A massless particle in a potential that changes its power: local-energy bounds for a nonlocal operator

In the continuum in three dimensions (ħ = c = 1), H = |p| + V(r), where |p| = √(−∇²) and V = 4√(1 + r⁴). Bound the lowest level E for ℓ = 0, ℓ = 1 and ℓ = 3. Gaps are relative to the kinetic energy.

Bounds are rounded outwards (lower ones down, upper ones up). Gaps come from the printed numbers.

Dividing out r^ℓ turns each sector into the radial problem in D = 3 + 2ℓ dimensions. The kernel of |p| is negative off the diagonal, so Barta's inequality survives: E ≥ inf L, with L = V + (|p|ψ)/ψ, for any positive ψ. Take ψ = z^h Q(z), with z = a²/(a² + r²), h = (D + 1)/2 and a polynomial Q. Since z^h is the Poisson kernel, |p| acts on it by a derivative in a, and further derivatives give |p|z^(h+j) = z^h Tⱼ(z)/a, with T₀ = 2hz − 1 and Tⱼ₊₁ = Tⱼ + [Tⱼ/2 − (1 − z)(hTⱼ + zTⱼ′)]/(h + j). For each number of terms, a is chosen anew and linear programs choose Q, which is rounded to integers, and interval arithmetic proves each infimum. The tables show L at a few radii, the Ritz upper bound from the same functions, and the gap between the two bounds.

For ℓ = 0, D = 3, and the recursion starts with T₀ = −1 + 4z, T₁ = −1/4 − 2z + 6z², T₂ = −1/8 − z/2 − 3z² + 8z³ and T₃ = −5/64 − z/4 − 3z²/4 − 4z³ + 10z⁴.
- a = 1 and Q = 1 give L = V + (−1 + 4z) ≥ 6.13, tightest at r ≈ 0.71. This ψ has ⟨|p|⟩ = 3/2 and ⟨V⟩ ≈ 6.2951.
- a = 0.8 and Q = 5 − 3z give L = V + (−85 + 520z − 360z²)/(16Q) ≥ 6.23, tightest at r ≈ 0.72.
- a = 2 and Q = 6 − 21z + 19z² give L = V + (−25 + 452z − 1464z² + 1216z³)/(16Q) ≥ 6.44, tightest at r ≈ 0.69.
- a = 1.5 and Q = 30 − 158z + 265z² − 121z³ give L = V + (−907 + 21360z − 105744z² + 166656z³ − 77440z⁴)/(96Q) ≥ 6.544, tightest at r ≈ 0.71.
- a = 1 and Q = 163 − 1869z + 7786z² − 12420z³ + 8827z⁴ − 2370z⁵ give L ≥ 6.593, tightest at r ≈ 0.47 and 0.88.
terms | L(0.12) | L(0.4) | L(0.8) | L(1.5) | L(4) | lower | upper | gap | lower bound's time
1 | 6.94 | 6.50 | 6.19 | 10.08 | 63.36 | 6.13 | 7.796 | 82% | 10 ms
2 | 6.40 | 6.47 | 6.27 | 10.03 | 63.29 | 6.23 | 6.887 | 33% | 0.1 s
3 | 6.77 | 6.59 | 6.48 | 6.82 | 64.53 | 6.44 | 6.901 | 23% | 0.2 s
4 | 6.563 | 6.584 | 6.554 | 6.560 | 64.43 | 6.544 | 6.6336 | 4.4% | 0.3 s
6 | 6.610 | 6.597 | 6.596 | 6.710 | 63.92 | 6.593 | 6.6107 | 0.88% | 0.4 s
With up to eight terms Ritz reaches 6.6093, which leaves a gap of 0.81% of the kinetic energy, itself about 2.02.

For ℓ = 1, D = 5, and the recursion starts with T₀ = −1 + 6z, T₁ = −1/6 − 2z + 8z², T₂ = −1/16 − 3z/8 − 3z² + 10z³ and T₃ = −1/32 − 3z/20 − 3z²/5 − 4z³ + 12z⁴.
- a = 1 and Q = 1 give L = V + (−1 + 6z) ≥ 7.4, tightest at r ≈ 0.81. This ψ has ⟨|p|⟩ = 5/2 and ⟨V⟩ ≈ 6.0923.
- a = 1.2 and Q = 1 + 3563z give L = V + (−17845 − 213600z + 855120z²)/(36Q) ≥ 7.49, tightest at r ≈ 0.82.
- a = 2 and Q = 10 − 33z + 28z² give L = V + (−25 + 462z − 1392z² + 1120z³)/(8Q) ≥ 7.71, tightest at r ≈ 0.72.
- a = 1.5 and Q = 42 − 217z + 357z² − 164z³ give L = V + (−5525 + 138414z − 650064z² + 1014240z³ − 472320z⁴)/(360Q) ≥ 7.814, tightest at r ≈ 0 and 0.77.
- a = 1 and Q = 77 − 918z + 3936z² − 6699z³ + 5090z⁴ − 1454z⁵ give L ≥ 7.863, tightest at r ≈ 0.53 and 0.98.
terms | L(0.15) | L(0.4) | L(0.8) | L(2) | L(4) | lower | upper | gap | lower bound's time
1 | 8.87 | 8.22 | 7.41 | 16.69 | 63.48 | 7.4 | 8.593 | 40% | 8 ms
2 | 8.76 | 8.23 | 7.50 | 16.07 | 61.33 | 7.49 | 7.966 | 16% | 0.1 s
3 | 8.09 | 7.90 | 7.73 | 15.99 | 64.70 | 7.71 | 8.343 | 21% | 0.2 s
4 | 7.839 | 7.879 | 7.815 | 15.872 | 64.60 | 7.814 | 7.9120 | 3.3% | 0.3 s
6 | 7.972 | 7.908 | 7.880 | 10.683 | 64.33 | 7.863 | 7.8875 | 0.81% | 0.6 s
With up to eight terms Ritz reaches 7.8855, which leaves a gap of 0.75% of the kinetic energy, itself about 3.01.

For ℓ = 3, D = 9, and the recursion starts with T₀ = −1 + 10z, T₁ = −1/10 − 2z + 12z², T₂ = −1/40 − z/4 − 3z² + 14z³ and T₃ = −1/112 − z/14 − 3z²/7 − 4z³ + 16z⁴.
- a = 1.2 and Q = 1 give L = V + (−5 + 50z)/6 ≥ 9.64, tightest at r ≈ 0.88. This ψ has ⟨|p|⟩ = 15/4 and ⟨V⟩ ≈ 7.3123.
- a = 1.2 and Q = 1 + 3986z give L = V + (−333 − 6635z + 39860z²)/Q ≥ 9.73, tightest at r ≈ 0.95.
- a = 2 and Q = 17 − 54z + 44z² give L = V + (−127 + 2670z − 7800z² + 6160z³)/(20Q) ≥ 9.9, tightest at r ≈ 0.77.
- a = 1.5 and Q = 78 − 412z + 690z² − 328z³ give L = V + (−7157 + 203690z − 962280z² + 1536080z³ − 734720z⁴)/(210Q) ≥ 10.05, tightest at r ≈ 0.90.
- a = 1.2 and Q = 105 − 891z + 2747z² − 3614z³ + 2101z⁴ − 431z⁵ give L ≥ 10.102, tightest at r ≈ 0.59 and 0.96.
terms | L(0.2) | L(0.5) | L(1) | L(2) | L(5) | lower | upper | gap | lower bound's time
1 | 11.28 | 10.39 | 9.74 | 17.86 | 99.70 | 9.64 | 11.063 | 30% | 7 ms
2 | 11.98 | 10.88 | 9.75 | 17.16 | 97.44 | 9.73 | 10.199 | 10% | 90 ms
3 | 10.37 | 10.06 | 10.02 | 17.89 | 100.60 | 9.9 | 10.764 | 18% | 0.2 s
4 | 10.133 | 10.205 | 10.068 | 17.478 | 100.47 | 10.05 | 10.1502 | 2.1% | 0.3 s
6 | 11.013 | 10.127 | 10.104 | 16.673 | 100.39 | 10.102 | 10.1240 | 0.47% | 0.8 s
With up to eight terms Ritz reaches 10.1234, which leaves a gap of 0.45% of the kinetic energy, itself about 4.71.

The step from ℓ = 0 to ℓ = 1 is between 1.253 and 1.293.